First hole band in a continuum model of twisted bilayer WS₂ at 2°

Take a moiré period of 9.1 nm and a mass of 0.4 mₑ, rounded so that a wave p = (h, j), in reciprocal vectors 60° apart, costs 61|p|² = 61(h² + hj + j²) meV. Summing over g = (1, 0), (−1, 1), (0, −1), and with illustrative couplings, one valley's holes see −30 Σ cos(g·r + 145°) in layer 1 and −30 Σ cos(g·r − 145°) in layer 2. Tunnelling out of layer 2 multiplies by −6 Σ exp(iq·r), over q = (−1/3, −1/3), (2/3, −1/3), (−1/3, 2/3). Bloch vector k has p = k + G + K in layer 1 and k + G − K in layer 2, with K = (1/3, 1/3). G is any reciprocal vector. With bands E₁(k) ≤ E₂(k) ≤ …, bound the first one's width W and the gap Δ = min E₂ − max E₁, and test whether the band is topological.

Bounds not marked as approximate are rounded outwards (lower ones down, upper ones up), scaled squared distances up and margins down. Percentages and bounds on W and Δ come from the printed numbers.

The potential is at least −81.6 and the tunnelling at most 18 in norm, so H ≥ 61|p|² − 99.6. Using that on the waves beyond a cutoff, in the Schur complement, gives a lower matrix to set against Ritz's. At Γ and ±K, combine each wave with its turns by 120°, which takes (1, 0) to (−1, 1), and by 240°, weighted by 1, ωᵐ and ω²ᵐ, with ω = exp(2πi/3). H conserves this rotation index m, and the waves with |p|² ≤ 1/3 give these small matrices:

k | m | layer: diagonal entry | size of coupling | lowest level ≤ | with more waves
Γ | 0 | 1: 61/3 − 30 cos 145° ≈ 44.91; 2: 61/3 − 30 cos 145° ≈ 44.91 | 12 | 32.91 | [22.31, 22.32]
Γ | 1 | 1: 61/3 − 30 cos 265° ≈ 22.95; 2: 61/3 − 30 cos 265° ≈ 22.95 | 6 | 16.95 | [11.23, 11.24]
Γ | 2 | 1: 61/3 − 30 cos 25° ≈ −6.856; 2: 61/3 − 30 cos 25° ≈ −6.856 | 6 | −12.85 | [−21.65, −21.64]
K | 0 | 1: 61/3 − 30 cos 145° ≈ 44.91; 2: 0 | 6√3 | −2.28 | [−23.09, −23.08]
K | 1 | 1: 61/3 − 30 cos 25° ≈ −6.856 | – | −6.85 | [−19.35, −19.34]
K | 2 | 1: 61/3 − 30 cos 265° ≈ 22.95 | – | 22.95 | [16.40, 16.41]

Inversion with the layers swapped gives −K the levels of K, with the same m. In the whole zone |k| ≤ 1/√3, and one lower matrix serves for all levels below −15 if the omitted waves lie higher:

waves | omitted waves at least | upper − lower for E₁ and E₂ at the corners
24 | 61(√(13/3) − 1/√3)² − 99.6 ≈ 38 | up to about 4.3
42 | 61(√(19/3) − 1/√3)² − 99.6 ≈ 130 | up to about 0.22
72 | 61(√(31/3) − 1/√3)² − 99.6 ≈ 325 | up to about 0.0028
108 | 61(√(49/3) − 1/√3)² − 99.6 ≈ 632 | up to about 9.7×10⁻⁶

The symmetry k → −k, the rotations and a mirror with complex conjugation leave 1/12 of the zone, a triangle with corners Γ = (0, 0), M = (1/2, 0) and K = (1/3, 1/3). Cut it into cells, and let μ ≤ E₁ be the lower matrix's least eigenvalue. For any point c, μ − 61|k − c|² is concave in k, so its least value at the corners bounds the whole cell. With rounded entries, four triangles give E₁ ≥ −24.10:

corners | μ there | c | 61 × squared distance to c | least difference
Γ, (1/4, 0), (1/6, 1/6) | −21.65, −21.98, −22.14 | (0.09, 0.09) | 1.49, 1.18, 1.08 | −23.22
(1/6, 1/6), (1/3, 1/12), K | −22.14, −22.25, −23.09 | (0.27, 0.27) | 1.96, 1.65, 0.74 | −24.10
(1/4, 0), M, (1/6, 1/6) | −21.98, −22.13, −22.14 | (0.33, 0.08) | 1.18, 1.33, 1.23 | −23.46
(1/3, 1/12), M, K | −22.25, −22.13, −23.09 | (0.4, 0.2) | 1.58, 1.83, 0.82 | −23.96

From above, freeze each cell's lowest state at its centre. Its energy is convex in k, so the corners prove E₁ ≤ −20.42:

corners | frozen state's energy there
Γ, (1/4, 0), (1/12, 1/12) | −20.55, −20.95, −21.62
(1/12, 1/12), (1/4, 0), (1/6, 1/6) | −21.34, −21.52, −21.67
(1/6, 1/6), M, K | −20.58, −20.44, −21.71
(1/4, 0), M, (1/6, 1/6) | −21.37, −20.42, −21.20

E₂ is bounded from below like E₁, after adding to the lower matrix a large multiple of the projector on the centre's lowest state, which has rank one. Conversely, E₁ ≤ −23.08974 at K, E₁ ≥ −21.64072 at Γ and E₂ ≤ −20.17303 at M, so Δ ≤ 1.46769 and W ≥ 1.44902. The slack is the distance to that, as a share of it. Now bisect the worst cell repeatedly, each half keeping its parent's bound if that is better. Here the corner values and distances aren't rounded.

triangles, at most | min E₁ ≥ | max E₁ ≤ | min E₂ ≥ | W ≤ | slack | time
4 | −23.93 | −20.42 | −21.44 | 3.51 | 142% | 0.3 s
16 | −23.12 | −21.50 | −20.23 | 1.62 | 12% | 1.4 s
64 | −23.08975 | −21.64063 | −20.17305 | 1.44912 | 0.0069% | 5.5 s

So 1.44902 ≤ W ≤ 1.44912 and 1.46758 ≤ Δ ≤ 1.46769 meV. The band is isolated, with Δ/W ≥ 1.0, and has m = 2, 0 and 0 at Γ, K and −K. Up to sign, their sum is the Chern number modulo 3, so it isn't zero.

As the tunnelling varies from its 6 meV, these are the lowest state's m and the least margin by which it lies below the next:

tunnelling | Γ | K | −K
2 | 2, by 1.6 | 0, by 3.4 | 0, by 3.4
5 | 2, by 4.0 | 0, by 3.6 | 0, by 3.6
12 | 2, by 9.6 | 0, by 4.7 | 0, by 4.7
30 | 2, by 19 | 0, by 11 | 0, by 11